Testing seven moments of three qubits

X, Y, Z are Pauli matrices. Does any state have these means?
  (a) ⟨Z₁X₂⟩ = −0.3, ⟨Z₂X₃⟩ = 0.2, ⟨Z₂Z₃⟩ = −0.4, ⟨X₁X₂X₃⟩ = 0.6, ⟨X₁X₂Z₃⟩ = 0.1, ⟨X₁Y₂Y₃⟩ = 0, ⟨Y₁Z₂Y₃⟩ = 0.8
  (b) ⟨Z₁X₂⟩ = 0.2, ⟨Z₂X₃⟩ = −0.5, ⟨Z₂Z₃⟩ = 0.3, ⟨X₁X₂X₃⟩ = 0.5, ⟨X₁X₂Z₃⟩ = −0.7, ⟨X₁Y₂Y₃⟩ = −0.1, ⟨Y₁Z₂Y₃⟩ = −0.4
  (c) ⟨Z₁X₂⟩ = 0.4, ⟨Z₂X₃⟩ = −0.4, ⟨Z₂Z₃⟩ = 0.6, ⟨X₁X₂X₃⟩ = 0.8, ⟨X₁X₂Z₃⟩ = 0.4, ⟨X₁Y₂Y₃⟩ = −0.8, ⟨Y₁Z₂Y₃⟩ = 0.4
  (d) ⟨Z₁X₂⟩ = −0.7, ⟨Z₂X₃⟩ = 0.5, ⟨Z₂Z₃⟩ = 0, ⟨X₁X₂X₃⟩ = 0.7, ⟨X₁X₂Z₃⟩ = 0.1, ⟨X₁Y₂Y₃⟩ = 0.1, ⟨Y₁Z₂Y₃⟩ = 0

(a) For A = x₁·X₁Z₂ + x₂·X₁Z₃ + x₃·iY₂Z₃ + x₄·iZ₁Y₃ + x₅·iX₂Y₃ with real x, every state has ⟨A†A⟩ = xᵀMx ≥ 0. Here Mᵢⱼ is the real part of ⟨Oᵢ†Oⱼ⟩, for the operators O in A:
  M₁₁ = 1; M₁₂ = ⟨Z₂Z₃⟩; M₁₃ = ⟨X₁X₂Z₃⟩; M₁₄ = ⟨Y₁Z₂Y₃⟩; M₁₅ = −⟨X₁Y₂Y₃⟩
  M₂₂ = 1; M₂₃ = 0; M₂₄ = 0; M₂₅ = ⟨X₁X₂X₃⟩
  M₃₃ = 1; M₃₄ = 0; M₃₅ = −⟨Z₂X₃⟩
  M₄₄ = 1; M₄₅ = ⟨Z₁X₂⟩
  M₅₅ = 1
With the given numbers, M = [[1, −0.4, 0.1, 0.8, 0], [−0.4, 1, 0, 0, 0.6], [0.1, 0, 1, 0, −0.2], [0.8, 0, 0, 1, −0.3], [0, 0.6, −0.2, −0.3, 1]]. No principal 2 × 2 minor is negative. Completing squares,
  10xᵀMx = (2/5)(−2x₁ + 5x₂ + 3x₅)² + (1/10)(x₁ + 10x₃ − 2x₅)² + (1/10)(8x₁ + 10x₄ − 3x₅)² + (1/190)(19x₁ + 50x₅)² − (1531/190)x₅².

The squared forms are independent, so a negative coefficient makes xᵀMx negative for some x, and no state has these means. For example, A = X₁Z₂ + X₁Z₃ − iZ₁Y₃ − iX₂Y₃ demands 4 + 2⟨Z₂Z₃⟩ − 2⟨Y₁Z₂Y₃⟩ + 2⟨X₁Y₂Y₃⟩ − 2⟨X₁X₂X₃⟩ + 2⟨Z₁X₂⟩ ≥ 0, but 4 + 2·(−0.4) − 2·0.8 − 2·0.6 + 2·(−0.3) = −0.2.

(b) With the given numbers, M = [[1, 0.3, −0.7, −0.4, 0.1], [0.3, 1, 0, 0, 0.5], [−0.7, 0, 1, 0, 0.5], [−0.4, 0, 0, 1, 0.2], [0.1, 0.5, 0.5, 0.2, 1]]. Completing squares,
  10xᵀMx = (2/5)(−2x₁ + 5x₄ + x₅)² + (1/10)(3x₁ + 10x₂ + 5x₅)² + (1/10)(−7x₁ + 10x₃ + 5x₅)² + (1/65)(13x₁ + 19x₅)² − (62/65)x₅².

No state has these means: A = 3X₁Z₂ + 3iY₂Z₃ + 2iZ₁Y₃ − 2iX₂Y₃ demands 26 + 18⟨X₁X₂Z₃⟩ + 12⟨Y₁Z₂Y₃⟩ + 12⟨X₁Y₂Y₃⟩ + 12⟨Z₂X₃⟩ − 8⟨Z₁X₂⟩ ≥ 0, but 26 + 18·(−0.7) + 12·(−0.4) + 12·(−0.1) + 12·(−0.5) − 8·0.2 = −0.2.

(c) With the given numbers, M = [[1, 0.6, 0.4, 0.4, 0.8], [0.6, 1, 0, 0, 0.8], [0.4, 0, 1, 0, 0.4], [0.4, 0, 0, 1, 0.4], [0.8, 0.8, 0.4, 0.4, 1]]. Completing squares,
  5xᵀMx = (1/5)(3x₁ + 5x₂ + 4x₅)² + (1/5)(2x₁ + 5x₃ + 2x₅)² + (1/5)(2x₁ + 5x₄ + 2x₅)² + (8/5)x₁² + (1/5)x₅².

No square has a negative coefficient, which proves nothing by itself. But the means are those of |↑↑↓⟩ + 2|↑↓↓⟩ + 2|↓↑↑⟩ − |↓↑↓⟩ (with Z = 1 on ↑), of squared norm 10.

(d) With the given numbers, M = [[1, 0, 0.1, 0, −0.1], [0, 1, 0, 0, 0.7], [0.1, 0, 1, 0, −0.5], [0, 0, 0, 1, −0.7], [−0.1, 0.7, −0.5, −0.7, 1]]. Completing squares,
  10xᵀMx = (1/10)(10x₂ + 7x₅)² + (1/10)(10x₄ − 7x₅)² + (1/5)(−5x₁ − 25x₃ + x₅)² + (1/5)(5x₁ − 24x₃)² − (1151/5)x₃².

No state has these means: A = X₁Z₃ − iY₂Z₃ − iZ₁Y₃ − 2iX₂Y₃ demands 7 − 4⟨X₁X₂X₃⟩ − 4⟨Z₂X₃⟩ + 4⟨Z₁X₂⟩ ≥ 0, but 7 − 4·0.7 − 4·0.5 + 4·(−0.7) = −0.6.